Searching for the best lower bound from a fixed number of operators: 6 electrons in 5 orbitals of oxirene with its C2–H5 bond stretched to 1.20 Å

Oxirene (C₂H₂O, SMILES C1=CO1, with its heavy atoms numbered from the left), with its C2–H5 bond stretched from 1.06 to 1.20 Å. Bond lengths in Å: C1–C2 1.27. We keep 6 electrons in 5 localized RHF/def2-SVP orbitals, and freeze the other 16. Filled in the mean field: 1 = σ(C1–C2), 2 = s(O), 3 = σ(C2–H5). Empty: 4 = σ*(C2–H5), 5 = σ*(C1–C2).

Let a_p and b_p remove an up and a down electron from orbital p, and E_pq = a_p†a_q + b_p†b_q. Then H = Σ h_pq E_pq + ½ Σ (pq|rs) (E_pq E_rs − δ_qr E_ps) is defined by these rounded integrals, with h_pq = h_qp and (pq|rs) = (qp|rs) = (rs|pq). Any others are set to zero. That can drop small repulsion integrals, apart from their mean field, which we add to h. With that and the rounding, this H is only a model of the active space. Energies are in millihartree.
h11 = −2983, h22 = −2796, h33 = −2618, h44 = −1830, h55 = −1711, h12 = 42, h13 = −43, h14 = 33, h15 = 165, h23 = 5, h24 = −10, h25 = 4, h34 = −291, h35 = 2, h45 = 90
(11|11) = 755, (11|22) = 286, (11|33) = 383, (11|44) = 378, (11|55) = 687, (22|22) = 851, (22|33) = 237, (22|44) = 235, (22|55) = 292, (33|33) = 668, (33|44) = 626, (33|55) = 409, (44|44) = 645, (44|55) = 402, (55|55) = 684
(12|12) = 4, (13|13) = 12, (14|14) = 14, (15|15) = 146, (24|24) = 3, (34|34) = 156, (35|35) = 23, (45|45) = 19
(11|12) = −24, (11|13) = −15, (11|14) = −32, (11|23) = 5, (11|24) = 10, (11|34) = 101, (11|35) = −35, (11|45) = 5, (22|12) = 13, (22|13) = −10, (22|14) = −15, (22|24) = −11, (22|34) = 36, (22|35) = 3, (22|45) = 14, (33|12) = −5, (33|13) = 13, (33|14) = 18, (33|15) = −85, (33|23) = −6, (33|24) = 3, (33|25) = −3, (33|34) = 27, (33|35) = 40, (33|45) = 23, (44|12) = −6, (44|13) = 9, (44|14) = 16, (44|15) = −87, (44|23) = −5, (44|24) = 4, (44|25) = −2, (44|34) = −11, (44|35) = 34, (44|45) = 24, (55|12) = −21, (55|13) = −13, (55|14) = −27, (55|23) = 3, (55|24) = 8, (55|34) = 112, (55|35) = −23, (55|45) = 14
(12|13) = 3, (12|14) = 4, (12|34) = −4, (12|45) = −2, (13|14) = 11, (13|15) = −20, (13|34) = 8, (13|35) = −5, (13|45) = −7, (14|15) = −10, (14|34) = −5, (14|35) = −4, (14|45) = −10, (15|25) = −3, (15|34) = −36, (15|35) = −14, (15|45) = −13, (23|35) = −3, (24|35) = −2, (34|35) = 3, (34|45) = 17, (35|45) = 16

E₀ is the lowest energy of this finite-basis H for 6 electrons with total spin 0. ⟨H⟩ is linear in the moments γ_pq = ⟨E_pq⟩ and Γ(pq|rs) = ⟨E_pq E_rs⟩ − δ_qr γ_ps, the spin-free one- and two-electron reduced density matrices (RDMs). As H is real, we can take the state to be real, with γ_pq = γ_qp and Γ(pq|rs) = Γ(rs|pq) = Γ(qp|sr). Minimizing ⟨H⟩ over all values of the moments that meet a chosen set of necessary conditions is a semidefinite program, and gives a lower bound (the variational 2-RDM method, or bootstrap).

Our operators are the excitations E_pq, the triplet excitations M_pq = √6 b_p†a_q, the singlet pairs S_pq = b_q a_p + b_p a_q, the triplet pairs T_pq = √6 a_q a_p, the hole pairs S† and T†, and c_p = √2 a_p and c†. The square roots only clear fractions. Averaging a state over all directions of its spin leaves γ and Γ unchanged, so we always do so, for trial states too. Then γ and Γ determine the averages of our operators' products. Normal ordering gives
⟨M_pq†M_rs⟩ = 3δ_pr γ_qs − Γ(qp|rs) − 2Γ(qs|rp)
⟨S_pq†S_rs⟩ = Γ(pr|qs) + Γ(ps|qr)
⟨T_pq†T_rs⟩ = Γ(pr|qs) − Γ(ps|qr)
For holes, add 2δ_pq w_rs + 2δ_rs w_pq − δ_ps w_rq − δ_rq w_ps to each Γ(pq|rs), where w = δ − γ.

The N-representability conditions that we impose are:
- Sum rules, two for the number of electrons and one for the total spin: Σ γ_pp = 6, Σ_r Γ(pq|rr) = 5γ_pq and Σ_r Γ(pr|rq) = −γ_pq.
- Box bounds: 0 ≤ γ_pp ≤ 2, 0 ≤ Γ(pp|qq) ≤ 4, and any other γ is within ±1 and Γ within ±2.
- ⟨A†A⟩ ≥ 0 for each single operator A above.
- The square O†O has ⟨O†O⟩ ≥ 0 for every real combination O of the operators in a chosen basis, so that their moment matrix ⟨A†B⟩ is positive semidefinite. It has a block for each type of operator, and the constant 1 counts as type E. Complete blocks give the P (S, T), Q (S†, T†) and G (E, M) conditions.

This H is small enough to diagonalize, so we do that first. To make a trial state, we take the main kets of the exact lowest state, and optimize and round their amplitudes. This trial state, which we don't normalize, gives an upper bound. In its kets, pq creates the singlet pair a_p†b_q† + a_q†b_p†, and pp creates a_p†b_p†.
ψ = 500|11 22 33⟩ − 51|11 22 44⟩ − 28|22 33 55⟩ + 6|15 22 34⟩ − 4|11 22 55⟩ + 4|22 33 45⟩ + 3|11 22 45⟩ − 3|13 22 55⟩ − 3|22 33 44⟩ + 3|22 44 55⟩ − 2|13 22 44⟩
Its energy is U ≈ −10954.531, and its correlation energy, counted from its first ket, is 27. The orbitals hold 1.99, 2.00, 1.98, 0.02 and 0.01 electrons. By the gap we mean U minus the lower bound, and by a gain or loss a rise or fall of the lower bound. We also solve with complete blocks beforehand, and use that bound and E₀ to judge our progress and decide when to stop.

We start with the operators that come nearest to annihilating ψ, those whose ⟨A†A⟩ in ψ is under 0.7 times its average over all states with this number and spin:
Block E: all but the constant, E11, E22, E33, E41, E42, E43, E51, E52 and E53
Block M: all but M41, M42, M43, M51, M52 and M53
Block S: all but S11, S12, S13, S22, S23 and S33
Block S†: all but S44†, S45† and S55†
Block T: all but T12, T13 and T23
Block T†: all but T45†
Block c: c4, c5
Block c†: c1†, c2†, c3†
The bound is then −11932.

We may add 9 operators, and want the smallest gap. We first choose them greedily. At each step we look for single operators or small groups that would rule out the current minimizer, and shortlist them, mainly by cheap estimates that use ψ. We try each candidate by solving again, and keep the one that raises the bound most per operator. Those that we show or work through are picked afterwards: the winner, and a sample that favours large gains and violations. Choices are made before rounding, and ties or very near ties are broken arbitrarily. Gains, losses and computed bounds follow from the rounded gaps, so a very small gain or loss shows as zero. Moments, matrix entries, weights and other diagnostics are each rounded from unrounded values, so they can disagree in the last digits, or show as zero when small. Numbers are computed in floating point unless they are called proved. Proved bounds are rounded outwards, and the windows between them come from the printed numbers, as do percentages. By the minimizer we mean the optimal moments, taken near their analytic centre if they aren't unique.

In tables, O combines the new operators, and perhaps some already in the basis, so that its square has a negative average at the minimizer.

Steps 1 to 4, showing only what we keep:
step | gap | add | O | ⟨O†O⟩ | in ψ | gain
1 | 977 | E51 | E14 − E15 − E51 | −6.0 | 1.7 | 530
2 | 447 | S33 | S33 + S45 + S55 | −12 | 3.9 | 344
3 | 103.1 | M41 | M14 − M34 − M41 | −18 | 5.9 | 67.1
4 | 36.0 | E42 | E24 + 0.6 E42 | −1.7 | 0.71 | 13.8

The dual solution is a certificate: it writes ⟨H⟩ as the bound plus nonnegative terms, such as weighted squares. A term's slack is its value in ψ, so the slacks add up to the gap and show where the bound, or ψ, falls short. In a tight certificate, an operator's square can therefore have a large weight only if the operator nearly annihilates ψ. A certificate's split into squares isn't unique, so squares that we quote in different places can come from different splits.

Step 5. The gap is 22.16. We try 23 candidates.
Terms with most slack, taking at most one from each block: the square of E15 − 0.51 E34 − 0.23 E35 + 0.18 E51 + … with weight 343 has 12; the square of S44 + 0.55 S55 + 0.16 S33 + 0.1 S45 + … with weight 159 has 2.6.
The off-diagonal moments that lower the minimizer's energy most, relative to ψ, are Γ(15|34) = 0.27 (0.05 in ψ; coefficient −72 in ⟨H⟩, counting every term with this moment), Γ(15|15) = −0.22 (−0.11 in ψ; coefficient 146 in ⟨H⟩) and Γ(34|34) = −0.27 (−0.20 in ψ; coefficient 156 in ⟨H⟩).
As a check, we then solve for each operator not yet in block E, with these gains: the constant → 0.02; E11 → 0.03; E22 → 0.02; E33 → 0.02; E41 → 1.68; E43 → 8.67; E52 → 0.01; E53 → 1.81.
And for each not yet in block M: M42 → 0.01; M43 → 2.55; M51 → 7.19; M52 → 0.00; M53 → 0.59.
And for each not yet in block S: S11 → 6.21; S12 → 0.01; S13 → 1.04; S22 → 0.00; S23 → 0.03.
And for each not yet in block S†: S44† → 2.60; S45† → 0.16; S55† → 5.96.
And for each not yet in block T: T12 → 0.00; T13 → 1.23; T23 → 0.00.
And for each not yet in block T†: T45† → 1.24.
The best of these is also the best of our candidates. We keep E43, which moves an electron from σ(C2–H5) to σ*(C2–H5). To see why E34 and E43 go together, note that E34|11 22 44⟩ = E43|11 22 33⟩. These kets have amplitudes −51 and 500 in ψ, so they cancel in E34 + 0.1 E43. Its square averages to 0.0013 in ψ, against 0.022 for E34 alone. The new certificate has E43 in the square of E34 − 0.47 E15 + 0.12 E43 + 0.11 E35 + …, with weight 279, and its cross terms with E43 supply 64 of the coefficient 156 of Γ(34|34) in ⟨H⟩.

Step 6. The gap is 13.49. We try 24 candidates, and show 8.
Slack in each block or other part of the certificate, leaving out any that rounds to zero: E 6.3, M 2.8, S 2.3, S† 1.8, T† 0.3.
Terms with most slack: the square of E15 − 0.19 E35 + 0.13 E51 − 0.12 E14 + … with weight 546 has 5.9; the square of S55 + 0.26 S44 − 0.22 S35 − 0.14 S45 + … with weight 100 has 2.3; the square of S11† − 0.23 S13† − 0.2 S12† − 0.17 S35† + … with weight 121 has 1.7.
(a) The minimizer has Γ(11|11) = 1.962 (1.992 in ψ), Γ(15|15) = −0.24 (−0.11 in ψ; coefficient 146 in ⟨H⟩), γ11 = 1.980, γ55 = 0.02 and Γ(55|55) = 0.01. For O = S11† + 0.1 S55†,
⟨O†O⟩ = [4 − 4γ11 + 2Γ(11|11)] + 0.01[4 − 4γ55 + 2Γ(55|55)] + 0.4Γ(15|15) = 0.004 + 0.039 − 0.096 = −0.053, against 0.0084 in ψ.
Adding S55† gains 6.74.
(b) The minimizer has Γ(55|55) = 0.005. For O = S55 + 0.1 S11,
⟨O†O⟩ = 2Γ(55|55) + 0.02Γ(11|11) + 0.4Γ(15|15) = 0.010 + 0.039 − 0.096 = −0.047, against 0.0082 in ψ.
Adding S11 gains 7.67.
(c) The minimizer has γ55 = 0.018, Γ(11|55) = 0.012 and Γ(15|51) = 0.012. For O = M15 − 0.1 M51,
⟨O†O⟩ = [3γ55 − 2Γ(11|55) − Γ(15|51)] + 0.01[3γ11 − 2Γ(11|55) − Γ(15|51)] + 0.6Γ(15|15) = 0.018 + 0.059 − 0.144 = −0.067, against 0.012 in ψ.
Adding M51 gains 5.62.
Gains from other candidates: E41 → 1.37; E53 → 1.43; M43 → 1.46; M43 and M51 → 6.31; M53 → 1.37.
We keep S11, which takes a singlet pair from σ(C1–C2). Note that S55|22 33 55⟩ = S11|11 22 33⟩. These kets have amplitudes −28 and 500 in ψ, so they cancel in S55 + 0.056 S11. Its square averages to 0.00054 in ψ, against 0.013 for S55 alone. The new certificate has S11 in the square of S55 − 0.21 S35 − 0.14 S45 + 0.09 S11 + …, with weight 284, and its cross terms with S11 supply 98 of the coefficient 146 of Γ(15|15) in ⟨H⟩.

Step 7. The gap is 5.82. We try 24 candidates, and show 9.
(a) The minimizer has Γ(11|11) = 1.973 (1.992 in ψ) and Γ(15|15) = −0.16 (−0.11 in ψ; coefficient 146 in ⟨H⟩). For A = S11† and B = S55†,
⟨A†A⟩ = 4 − 4γ11 + 2Γ(11|11) = 0.006
⟨A†B⟩ = 2Γ(15|15) = −0.33, ⟨B†B⟩ = 4 − 4γ55 + 2Γ(55|55) = 3.97
So O = A + 0.1B has ⟨O†O⟩ = −0.020, against 0.0084 in ψ.
Adding S55† gains 2.03.
(b) The minimizer has Γ(14|35) = 0.13 (−0.02 in ψ; coefficient −8 in ⟨H⟩) and Γ(24|35) = 0.05 (0.00 in ψ; coefficient −4 in ⟨H⟩). For A = M34, B = M25, C = M15 and D = M43,
⟨A†A⟩ = 3γ44 − 2Γ(33|44) − Γ(34|43) = 0.065
⟨A†B⟩ = −2Γ(23|45) − Γ(25|43) = 0.001, ⟨B†B⟩ = 3γ55 − 2Γ(22|55) − Γ(25|52) = 0.000
⟨A†C⟩ = −2Γ(13|45) − Γ(15|43) = −0.013, ⟨B†C⟩ = −2Γ(12|55) − Γ(15|52) = −0.002, ⟨C†C⟩ = 3γ55 − 2Γ(11|55) − Γ(15|51) = 0.038
⟨A†D⟩ = −3Γ(34|34) = 0.63, ⟨B†D⟩ = −2Γ(24|35) − Γ(25|34) = −0.10, ⟨C†D⟩ = −2Γ(14|35) − Γ(15|34) = −0.31, ⟨D†D⟩ = 3γ33 − 2Γ(33|44) − Γ(34|43) = 5.93
So O = A − 0.8B − 0.6C − 0.15D has ⟨O†O⟩ = −0.045, against 0.020 in ψ.
Adding M43 gains 0.44.
Gains from other candidates: E11 and E33 → 2.24; E11, E33 and E53 → 3.42; E22 → 0.20; M43 and M51 → 0.95; M51 → 0.30; S13 → 0.77; S45† → 0.11.
We keep S55†, which puts a singlet pair into σ*(C1–C2). Note that S11†|22 33 55⟩ = S55†|11 22 33⟩. These kets have amplitudes −28 and 500 in ψ, so they cancel in S11† + 0.056 S55†. Its square averages to 0.00065 in ψ, against 0.013 for S11† alone. The new certificate has S55† in the square of S11† − 0.24 S13† + 0.23 S25† + 0.07 S55† + …, with weight 186, and its cross terms with S55† supply 52 of the coefficient 146 of Γ(15|15) in ⟨H⟩.

Steps 8 and 9, showing only what we keep:
step | gap | add | O | ⟨O†O⟩ | in ψ | gain
8 | 3.79 | M43 | M15 − M34 + 0.2 M43 | −0.092 | 0.076 | 1.39
9 | 2.396 | S44† | S33† + 0.7 S11† + 0.1 S44† + 0.06 S55† | −0.014 | 0.0019 | 0.589

With 9 operators added, the bound is −10956.338 and the gap is 1.807.

Later choices can make earlier ones redundant, so we next try swaps. We take out each of the added operators in turn, try up to 20 likely others in its place, and list the best of them. For up to seven rounds we make the best swap, unless it gains very little. After the first round, a table may show only the best swap and a random sample of the others.

Swap 1. The gap is 1.807.
Slack by part: E 0.46, M 0.58, S 0.26, S† 0.22, T† 0.29.
Terms with most slack: the square of M33 − 0.93 M55 + 0.57 M45 − 0.52 M35 + … with weight 21 has 0.36; the square of E15 + 0.17 E34 + 0.16 E45 + 0.15 E23 + … with weight 379 has 0.29; the square of T34† − 0.86 T15† + 0.49 T14† − 0.23 T35† + … with weight 156 has 0.20.
take out | gap without it | put in | gap then
E42 | 1.808 | S45† | 1.456
E43 | 12.27 | E53 | 11.59
E51 | 7.39 | S13 | 7.18
M41 | 1.982 | S45† | 1.464
M43 | 3.07 | S45† | 1.527
S11 | 3.02 | M51 | 1.990
S33 | 2.503 | M53 | 2.038
S44† | 2.396 | S13 | 2.022
S55† | 3.48 | M51 | 2.377
Without E42, the minimizer has Γ(14|35) = 0.04 (−0.02 in ψ; coefficient −8 in ⟨H⟩). For A = S13†, B = S11† and C = S45†,
⟨A†A⟩ = 2 − γ11 − γ33 + Γ(11|33) + Γ(13|31) = 0.0032
⟨A†B⟩ = −2γ13 + 2Γ(11|13) = −0.0029, ⟨B†B⟩ = 4 − 4γ11 + 2Γ(11|11) = 0.015
⟨A†C⟩ = Γ(14|35) + Γ(15|34) = 0.096, ⟨B†C⟩ = 2Γ(14|15) = 0.06, ⟨C†C⟩ = 2 − γ44 − γ55 + Γ(44|55) + Γ(45|54) = 1.97
So O = A + 0.3B − 0.06C has ⟨O†O⟩ = −0.0038, against 0.0042 in ψ.
We swap E42 for S45†.

Swap 2. The gap is 1.456.
take out | gap without it | put in | gap then
E43 | 11.93 | E41 | 11.51
E51 | 7.19 | S13 | 7.10
M41 | 1.464 | S13 | 1.297
M43 | 1.527 | S13 | 1.390
S11 | 2.381 | M51 | 1.891
S44† | 8.19 | M42 | 2.203
Without M41, the minimizer has Γ(14|35) = 0.02 (−0.02 in ψ; coefficient −8 in ⟨H⟩) and Γ(15|35) = 0.026 (0.012 in ψ; coefficient −28 in ⟨H⟩). For A = S55, B = S45, C = S13 and D = S11,
⟨A†A⟩ = 2Γ(55|55) = 0.0149
⟨A†B⟩ = 2Γ(45|55) = −0.0027, ⟨B†B⟩ = Γ(44|55) + Γ(45|54) = 0.0038
⟨A†C⟩ = 2Γ(15|35) = 0.053, ⟨B†C⟩ = Γ(14|35) + Γ(15|34) = 0.074, ⟨C†C⟩ = Γ(11|33) + Γ(13|31) = 1.97
⟨A†D⟩ = 2Γ(15|15) = −0.237, ⟨B†D⟩ = 2Γ(14|15) = 0.041, ⟨C†D⟩ = 2Γ(11|13) = 0.00, ⟨D†D⟩ = 2Γ(11|11) = 3.98
So O = A + 0.8B − 0.06C + 0.05D has ⟨O†O⟩ = −0.0038, against 0.0030 in ψ.
We swap M41 for S13.

Swap 3. The gap is 1.297.
Terms with most slack: the square of E15 + 0.2 E34 + 0.2 E23 + 0.17 E45 + … with weight 356 has 0.25; the square of M33 − 0.76 M55 + 0.48 M21 − 0.29 M14 + … with weight 36 has 0.20; the square of S13† − 0.68 S34† + 0.66 S33† + 0.48 S11† + … with weight 29 has 0.14.
take out | gap without it | put in | gap then
E43 | 13.01 | E41 | 11.52
M43 | 1.403 | T45† | 1.284
S11 | 2.337 | M51 | 1.948
S33 | 1.916 | M53 | 1.801
S44† | 7.80 | M42 | 1.808
S45† | 1.492 | T45† | 1.354
Without M43, the minimizer has γ35 = 0.032 (0.000 in ψ; coefficient 4 in ⟨H⟩) and γ44 = 0.0225 (0.0215 in ψ). For A = T34† and B = T45†,
⟨A†A⟩ = 6 − 3γ33 − 3γ44 + Γ(33|44) − Γ(34|43) = 0.0005
⟨A†B⟩ = 3γ35 + Γ(34|45) − Γ(35|44) = 0.097, ⟨B†B⟩ = 6 − 3γ44 − 3γ55 + Γ(44|55) − Γ(45|54) = 5.92
So O = A − 0.02B has ⟨O†O⟩ = −0.0010, against 0.0032 in ψ.
We swap M43 for T45†.

Swap 4. The gap is 1.284.
take out | gap without it | put in | gap then
E43 | 11.66 | E41 | 11.47
E51 | 7.10 | M51 | 7.05
S11 | 2.165 | M51 | 1.878
S13 | 1.417 | E53 | 1.292
S33 | 2.072 | M43 | 1.839
S44† | 8.00 | S22 | 2.011
S45† | 1.469 | E53 | 1.319
S55† | 2.578 | M51 | 2.209
T45† | 1.403 | T13 | 1.293
These swaps would gain very little, if anything, so we stop.

A greedy search favours the blocks that it has already opened. So for each block that lacks more than 5 operators at the start, we also try filling it first, and using the others only once it stops gaining. In both stages we undo any last steps that gain little per operator. These are the operators picked, with the gap after each:
Block E first: E51 → 447; E43 → 125.0; E53 → 57.7; E41 → 30.7; E42 → 24.75; E11 and E33 → 23.52; S33 → 9.59; S11 → 1.972.
Block M first: M51 → 555; M43 → 226.8; M53 → 60.4; M41 → 27.47; M42 → 21.47; E43 → 10.92; E51 → 7.47; S55† → 4.08; S11 → 2.922.
Block S first: S33 → 618; S11 → 269.4; S13 → 161.7; S12 → 145.9; S22 → 139.9; E43 → 19.97; T45† → 10.60; E51 → 4.88; S55† → 2.375.
We also try a beam search, with a tighter shortlist. It extends each basis by only its most promising candidates, and keeps the best four such bases of each size, counting those with equal gaps as one. It picks these, with the gap after each: E51 → 447; S44† → 104.6; E53 → 24.62; E43 → 12.37; S55† → 4.72; S11 → 3.30; S33 → 2.049; S45† → 1.453; T45† → 1.292.

We can also work downwards, by completing blocks and then repeatedly dropping the new operators that the certificate needs least, until few enough are left:
blocks completed | new operators | gap with them all | left after pruning | gap
all | 34 | 0.437 | E11, E33, E43, E51, E53, M51, S44†, S45†, S55† | 1.456
We also try completing block E, but even that doesn't beat the greedy choice, so we don't prune it.

The best choice that we kept is E43, E51, S11, S13, S33, S44†, S45†, S55† and T45†, with a gap of 1.284 against the greedy 1.807. It has 6 operators in common with the greedy choice.

Completing every block, which gives all of P, Q and G, would leave a gap of 0.437. Adding the T1 and T2 conditions as well, ⟨O†O + OO†⟩ ≥ 0 for every cubic O, would leave 0.103.

The sum-of-squares certificate for the conditions that we chose, rounded to rational numbers and verified in exact arithmetic, proves E₀ ≥ −10955.815. These are some of its main squares:
weight | operator | slack
556 | E15 − 0.19 E21 − 0.13 E25 − 0.1 E34 + … | 0.18
307 | E34 + 0.15 E35 − 0.13 E23 + 0.1 E43 + … | 0.05
169 | S55 + 0.26 S15 − 0.09 S45 − 0.09 S35 + … | 0.09
147 | S11† + 0.35 S25† + 0.28 S15† − 0.18 S13† + … | 0.04
131 | S33† − 0.32 S34† + 0.15 S24† + 0.11 S44† + … | 0.08
83 | S44 − 0.61 S34 + 0.1 S33 − 0.09 S15 + … | 0.07
Since E15 puts an electron into the nearly full σ(C1–C2), it nearly annihilates ψ, and its square averages to only 0.0076 there.

With the trial state, we have proved −10955.815 ≤ E₀ ≤ −10954.530, a window of 1.285, or 4.8% of ψ's correlation energy. Our earlier diagonalization gave E₀ ≈ −10954.634, so the lower bound is off by 1.181 and the upper by 0.104.